Lower bounds from spin-reflection positivity for a C₁₄H₁₄ hydrocarbon with one hexagon in the Hubbard model

The molecule is C₁₄H₁₄, with the SMILES C=CC(C=C)=CC1=CC=CC(=C)C1=C. Its 14 carbons, numbered in that order, have one π orbital each, and the 14 bonds are 1–2–3–4–5, 6–7–…–12, 13–14, 3–6, 7–13 and 11–13. The Hamiltonian is H = −t Σ hᵢⱼ + U Σ nᵢ↑nᵢ↓, where hᵢⱼ = Σσ (c†ᵢσ cⱼσ + h.c.) hops along a bond. Here t = 1 and U = 2, so energies are in units of t.

E(M) is the lowest energy of this finite lattice model with 14 π electrons and Sᶻ = M, that is, with total spin at least M. We certify these energies and the spin gap.

Bounds are rounded outwards (lower ones down, upper ones up), unless marked ≈. Differences and percentages come from the printed numbers, and errors marked < are rounded up.

Atoms 1, 3, 5, 7, 9, 11 and 14 form one sublattice, against seven in the other, and we start from half the difference, M = 0. Exchange particles and holes for the down spins, with a sign on one sublattice. A state becomes a 3432×3432 matrix W, indexed by the occupations a of seven up electrons and b of seven down holes. H acts as L(W) = TW + WT + D∘W, where T is the spinless hopping, ∘ multiplies entries, and D(a, b) = 14 − 2a·b. The cross term is minus a Gram matrix.

Replacing a Hermitian W by |W| can't raise that term and changes no other, so some lowest state has W₀ ⪰ 0 (Lieb). If W ≻ 0 and L(W) ⪰ eW, then E(0) tr(W₀W) = tr(W₀L(W)) ≥ e tr(W₀W). This matrix form of Barta's bound needs only 3432×3432 factorizations for 11,778,624 amplitudes. The Hückel levels are ±2.312, ±1.941, ±1.363, ±1.276, ±1, ±0.595 and ±0.215. W = 1 has L(W) = 2T, so the lowest seven give e ≈ 2×(−8.702) = −17.404. The best determinant found gives −10.63404 and a converged Lanczos vector −11.60529. Errors below are measured from the latter, as shares of the correlation energy between the two, 0.97125.

The matrix exp(−βT) is a projected spin-density-wave state, and multiplying its entries by exp(−gD), a Gutzwiller factor, keeps it positive. With tr W² = 1 and δ = 10⁻⁷ added to the diagonal, the largest e and the Rayleigh quotient bracket E(0) (a dash is below −100):

β | g = 0 | g = 0.1 | g = 0.2
0.5 | [−12.8, −9.2] | [−13.3, −8.5] | [−13.7, −7.6]
1 | [−90, −10.75] | [−13.3, −10.86] | [−12.43, −10.4]
3 | [–, −10.5] | [−35, −11.28] | [−25, −11.49]

The best lower bound here, at β = 1 and g = 0.2, errs by 85%, and the best upper bound, at β = 3 and g = 0.2, by 12%. The latter state's own lower bound is worse than that of W = 1. Lanczos vectors grown from W = 1 needn't be positive, so δ is tuned for their lower bounds.

steps | least eigenvalue of W | δ | E(0) ≥ | error | E(0) ≤ | error
8 | −0.01 | 0.03 | −12.48 | 90% | −11.075 | 55%
16 | −0.005 | 0.1 | −14.77 | 326% | −11.593 | 1.3%
32 | −2×10⁻⁵ | 3×10⁻⁴ | −12.41 | 83% | −11.60529 | <0.002%

After 91 Lanczos steps, W's eigenvalues begin 0.833, 0.314, 0.220, 0.176 and 0.152, and 222 of the 3432 are below 10⁻⁷. With δ = 10⁻⁹ it proves −11.60531 ≤ E(0) ≤ −11.60529, in 330 s. Other sectors go the same way.

M | size of W | free electrons | E(M) ≥ | E(M) ≤ | E(M) − E(M − 1)
0 | 3432 | −17.404 | −11.6054 | −11.6052 | –
1 | 3003 | −16.974 | −11.3240 | −11.3239 | [0.2812, 0.2815]
2 | 2002 | −15.784 | −10.5791 | −10.5790 | [0.7448, 0.7450]
3 | 1001 | −13.784 | −9.3225 | −9.3224 | [1.2565, 1.2567]
4 | 364 | −11.232 | −7.6161 | −7.6160 | [1.7063, 1.7065]
5 | 91 | −8.506 | −5.6979 | −5.6977 | [1.9181, 1.9184]
6 | 14 | −4.624 | −3.0785 | −3.0783 | [2.6192, 2.6196]
7 | 1 | 0.000 | 0.0000 | 0.0000 | [3.0783, 3.0785]

So the ground state is a singlet, and the lowest state of higher spin is 0.2812 to 0.2815 above it, against 0.430 for free electrons.